Both sides of a second-order energy for a well between two plateaus

A particle on the line has H = −d²/dx² + V with V = 20 tanh²x + 8 tanh x (ħ²/2m = 1). E₀ is its lowest energy. Put t = tanh x ∈ (−1, 1), so that t′ = 1 − t² and V = 20t² + 8t, which tends to 12 on the left and 28 on the right. Adding εO to V, with O = t² and small ε > 0, changes E₀ by ε⟨O⟩ − ε²χ to second order. Enclose χ.

Bounds are rounded outwards (lower ones down, upper ones up). Percentages come from the rounded numbers as printed.

This is the Rosen–Morse problem, with the state φ = e^(−x) sech⁴x and a gap Δ = 56/9 above it. Averaging over the normalized φ², (n + 8)⟨tⁿ⁺¹⟩ = n⟨tⁿ⁻¹⟩ − 2⟨tⁿ⟩, so ⟨t²⟩ = 1/6 and ⟨t⁴⟩ = 2/33. Then Q = O − ⟨O⟩ = t² − 1/6 has the variance ⟨t⁴ − t²/3 + 1/36⟩ = 2/33 − 1/18 + 1/36 = 13/396, and χ = (Qφ, (H − E₀)⁻¹Qφ) ≤ ⟨Q²⟩/Δ = 13/2464 < 0.00528.

For any g let J = 2⟨gQ⟩ − ⟨g′²⟩, with g′ = dg/dx, and Rφ = Qφ − (H − E₀)gφ. Then ⟨R⟩ = 0 and χ − J = (Rφ, (H − E₀)⁻¹Rφ), so J ≤ χ ≤ J + ⟨R²⟩/Δ.

Take g = −t/10, so that R = −t³ + 4t²/5 + t + 1/30. With ⟨t⟩ = −1/4, ⟨t³⟩ = −1/12, ⟨t⁵⟩ = −5/132 and ⟨t⁶⟩ = 25/858 as well,
  ⟨gQ⟩ = ⟨−t³/10 + t/60⟩ = 1/120 − 1/240 = 1/240
  ⟨g′²⟩ = ⟨t⁴/100 − t²/50 + 1/100⟩ = 1/1650 − 1/300 + 1/100 = 2/275
  ⟨R²⟩ = ⟨t⁶ − 8t⁵/5 − 34t⁴/25 + 23t³/15 + 79t²/75 + t/15 + 1/900⟩ = 25/858 + 2/33 − 68/825 − 23/180 + 79/450 − 1/60 + 1/900 = 5089/128700
so χ ≥ 1/120 − 2/275 = 7/6600 > 0.00106 and χ ≤ 7/6600 + 727/114400 = 509/68640 < 0.00742.

Take g = t²/16 − t/40, so that R = 11t⁴/8 − 11t²/20 + 1/120. With ⟨t⁸⟩ = 7/429 as well,
  ⟨gQ⟩ = ⟨t⁴/16 − t³/40 − t²/96 + t/240⟩ = 1/264 + 1/480 − 1/576 − 1/960 = 49/15840
  ⟨g′²⟩ = ⟨t⁶/64 − t⁵/160 − 49t⁴/1600 + t³/80 + 23t²/1600 − t/160 + 1/1600⟩ = 25/54912 + 1/4224 − 49/26400 − 1/960 + 23/9600 + 1/640 + 1/1600 = 17/7150
  ⟨R²⟩ = ⟨121t⁸/64 − 121t⁶/80 + 781t⁴/2400 − 11t²/1200 + 1/14400⟩ = 77/2496 − 55/1248 + 71/3600 − 11/7200 + 1/14400 = 59/11700
so χ ≥ 49/7920 − 17/7150 = 1961/514800 > 0.00380 and χ ≤ 1961/514800 + 59/72800 < 0.00462.

So 0.00380 ≤ χ ≤ 0.00462, a gap of 19% of χ itself. Numerically (uncertified) χ ≈ 0.004372. On the same scale the lower bounds 0.00106 and 0.00380 miss it by 76% and 13%, and the upper bounds 0.00528, 0.00742 and 0.00462 by 21%, 70% and 5.7%.